Choosing moments to bound the energy of a seven-site cluster with 15 bonds in the attractive Hubbard model

The seven sites have one orbital each, and the 15 bonds are 1–2–…–7, 1–3, 1–6, 1–7, 2–6, 2–7, 3–6, 3–7, 4–6 and 4–7. The Hamiltonian is H = −t Σ hᵢⱼ + U Σ nᵢ↑nᵢ↓, where hᵢⱼ = Σσ (c†ᵢσ cⱼσ + h.c.) hops along a bond. Here t = −1 and U = −2, so energies are in units of |t|.

E₀ is the lowest energy of this finite lattice model with seven electrons. Which of 10 families of constraints raise a lower bound on it most cheaply?

Bounds are rounded outwards (lower ones down, upper ones up), and in the table of candidates, shares between 1.5% and 2% are rounded down. Unless stated otherwise, gaps and percentages come from the printed numbers.

The one-electron levels are −1.880, −1.530, −1 (twice), −0.272, 1.121 and 4.560, so seven free electrons leave an open shell, with three in the two orbitals at −1, at a total of −9.82. With the interaction, the best determinant found gives E₀ ≤ −13.634, and a Lanczos vector of spin 1/2 over 1225 determinants gives E₀ ≤ −13.858. Their difference, 0.224, serves as the correlation energy.

A ground state chosen with total Sᶻ = ½ makes the matrix ⟨A†B⟩ positive semidefinite for A, B in any list of operators, and has ⟨A†(Σnᵢ − 7)⟩ = ⟨A†(Sᶻ − ½)⟩ = 0, so the least ⟨H⟩ under these conditions is a lower bound. The first list has 1, cᵢσ, nᵢ, nᵢ↑nᵢ↓, cᵢ↑cᵢ↓, the spins Sᵢ and their adjoints. Averaging over the four permutations of the sites that preserve H leaves 165 unknown moments, and the bound is −15.819, which up to rounding is the free value plus U for three pairs. No state has the optimal moments found. They make site 6 empty, single and double with probabilities p₀ = 0.3588, p₁ = 0.0002 and p₂ = 0.6410, for which Cauchy–Schwarz limits √(⟨h₁₆⟩² + ⟨h₂₆⟩² + ⟨h₃₆⟩² + ⟨h₄₆⟩² + ⟨h₅₆⟩² + ⟨h₆₇⟩²) to √(8p₁)(√p₀ + √p₂) = 0.06, yet they have √(0.810² + 0.810² + 0.243² + 0.369² + 1.454² + 0.243²) = 1.92.

At site 1 the equations of motion are
  [c₁↑, H] = c₂↑ + c₃↑ + c₆↑ + c₇↑ − 2n₁↓c₁↑,
  [n₁↓c₁↑, H] = −2n₁↓c₁↑ + (n₁↓c₂↑ − S⁻₁c₂↓ + c†₂↓c₁↑c₁↓) + (n₁↓c₃↑ − S⁻₁c₃↓ + c†₃↓c₁↑c₁↓) + (n₁↓c₆↑ − S⁻₁c₆↓ + c†₆↓c₁↑c₁↓) + (n₁↓c₇↑ − S⁻₁c₇↓ + c†₇↓c₁↑c₁↓).
They suggest some of these 10 candidates, each taken together with adjoints, spin-rotated images and i ↔ j:
- Hubbard operators: nᵢ↓cᵢ↑ on the 7 sites
- singlet pairs: cᵢ↑cⱼ↓ − cᵢ↓cⱼ↑ on the 15 bonds
- triplet pairs: cᵢ↑cⱼ↑ on the 15 bonds
- spin-dressed electrons: Sᶻᵢcⱼ↑ + S⁻ᵢcⱼ↓ on the 15 bonds
- pair-dressed holes: c†ⱼ↓cᵢ↑cᵢ↓ on the 15 bonds
- spin-3/2 operators: S⁺ᵢcⱼ↓ on the 15 bonds
- electron triples: cᵢ↑cᵢ↓cⱼ↑ on the 15 bonds
- distant charge dressings: nᵢcₖ↑ on the 6 pairs i, k two bonds apart
- distant pairs: cᵢσ cₖσ′ on the 6 pairs i, k two bonds apart
- two-site density matrices: ρ ⪰ 0 on the 15 bonds

Each round tries every candidate left. The table gives the share of the remaining gap that it closes, and in brackets the moments that it adds. Of those that close at least 2% and a third of the round's largest share, the best per added moment is kept. A row ends when its family is kept. We stop after six rounds. Figures for sets whose bounds aren't printed use unrounded values.

candidate | round 1 | round 2 | round 3 | round 4 | round 5 | round 6
Hubbard operators | 75% (68)
singlet pairs | 3% (96) | 0% (80) | 2% (80) | 3% (80) | 0% (80) | 29% (27)
triplet pairs | 0% (150) | 0% (134) | 1.8% (134) | 1% (134) | 0% (110) | 29% (38)
spin-dressed electrons | 37% (475) | 29% (512) | 21% (512)
pair-dressed holes | 0% (385) | 26% (473) | 19% (473) | 36% (689) | 33% (841)
spin-3/2 operators | 5% (703) | 9% (747) | 10% (747) | 45% (578)
electron triples | 0% (451) | 0% (415) | 0% (415) | 1% (367) | 0.1% (367) | 39% (68)
distant charge dressings | 0% (112) | 5% (142) | 1% (142) | 5% (333) | 3% (457) | 12% (595)
distant pairs | 0% (75) | 0% (63) | 0% (63) | 0% (63) | 0% (63) | 0% (39)
two-site density matrices | 30% (50) | 18% (0)

round | added | moments | largest block | seconds for the kept set | E₀ ≥ | gap/correlation energy
1 | Hubbard operators | 233 | 14 | 0.1 | −14.350 | 220%
2 | two-site density matrices | 233 | 14 | 0.2 | −14.262 | 180%
3 | spin-dressed electrons | 745 | 26 | 1.1 | −14.177 | 142%
4 | spin-3/2 operators | 1323 | 42 | 10 | −14.033 | 78%
5 | pair-dressed holes | 2164 | 58 | 26 | −13.975 | 52%
6 | singlet pairs | 2191 | 58 | 21 | −13.941 | 37%

The spin-3/2 operators work together with the spin-dressed electrons: they raise the bound by 0.042 in round 3, but by 0.144 in round 4. Once the Hubbard operators are in, the gain from spin-dressed electrons falls from 0.723 to 0.143. Leaving one family out of the final set multiplies its gap by 4.4 (Hubbard operators), 1.02 (two-site density matrices), 1.76 (spin-dressed electrons), 1.65 (spin-3/2 operators), 2.1 (pair-dressed holes) and 1.41 (singlet pairs).

Here are some uncertified moments of the optima found, beside the symmetry-averaged trial state's. Spin correlations are left out where the energy needn't fix them yet.

moment | round 1 | round 2 | round 6 | trial state
⟨n₁⟩ | 0.952 | 0.987 | 0.924 | 0.791
⟨n₃⟩ | 1.158 | 1.178 | 1.252 | 1.463
⟨n₄⟩ | 0.833 | 0.779 | 0.749 | 0.658
⟨n₅⟩ | 0.605 | 0.538 | 0.474 | 0.359
⟨n₆⟩ | 1.343 | 1.353 | 1.425 | 1.474
⟨n₁↑n₁↓⟩ | 0.356 | 0.344 | 0.279 | 0.150
⟨n₃↑n₃↓⟩ | 0.469 | 0.461 | 0.465 | 0.573
⟨n₄↑n₄↓⟩ | 0.222 | 0.212 | 0.196 | 0.150
⟨n₅↑n₅↓⟩ | 0.160 | 0.137 | 0.109 | 0.069
⟨n₆↑n₆↓⟩ | 0.517 | 0.530 | 0.546 | 0.571
⟨h₁₂⟩ | −0.591 | −0.670 | −0.614 | −0.417
⟨h₁₃⟩ | −0.500 | −0.478 | −0.457 | −0.471
⟨h₁₆⟩ | −0.683 | −0.695 | −0.694 | −0.699
⟨h₃₄⟩ | −0.823 | −0.828 | −0.848 | −0.919
⟨h₃₆⟩ | −0.372 | −0.405 | −0.440 | −0.463
⟨S₁·S₂⟩ | – | – | −0.005 | 0.046
⟨S₁·S₃⟩ | – | – | −0.020 | −0.022
⟨S₁·S₆⟩ | – | – | −0.033 | −0.033
⟨S₃·S₄⟩ | – | – | −0.045 | −0.065

The mean occupations per one-electron orbital, each rounded on its own, are:

level | round 1 | round 2 | round 6 | trial state
−1.880 | 1.939 | 1.909 | 1.895 | 1.908
−1.530 | 1.872 | 1.867 | 1.897 | 1.905
−1.000 | 1.348 | 1.407 | 1.425 | 1.482
−0.272 | 0.452 | 0.369 | 0.296 | 0.169
1.121 | 0.032 | 0.033 | 0.044 | 0.035
4.560 | 0.009 | 0.009 | 0.018 | 0.018

With the multipliers checked in interval arithmetic, the families kept give −13.941 ≤ E₀ ≤ −13.858. For other values of U, here is the bracket with the first list and Hubbard operators, and the share of it that one more family closes.

U | −8 | 1 | 2 | 4 | 8 | 16
E₀ ≤ | −29.392 | −8.200 | −6.823 | −4.771 | −2.845 | −1.594
E₀ ≥ | −30.789 | −8.458 | −7.534 | −6.210 | −4.599 | −2.953
singlet pairs | 0% | 3% | 4% | 2% | 4% | 6%
triplet pairs | 0% | 0% | 0% | 0% | 0% | 0%
spin-dressed electrons | 17% | 75% | 70% | 67% | 78% | 89%
pair-dressed holes | 25% | 27% | 14% | 7% | 5% | 5%
spin-3/2 operators | 13% | 10% | 3% | 1% | 1% | 1%
electron triples | 0% | 0% | 0% | 0% | 3% | 11%
distant charge dressings | 7% | 3% | 2% | 1% | 0.3% | 0.1%
distant pairs | 0% | 0% | 0% | 0% | 0% | 0%
two-site density matrices | 20% | 20% | 17% | 14% | 21% | 32%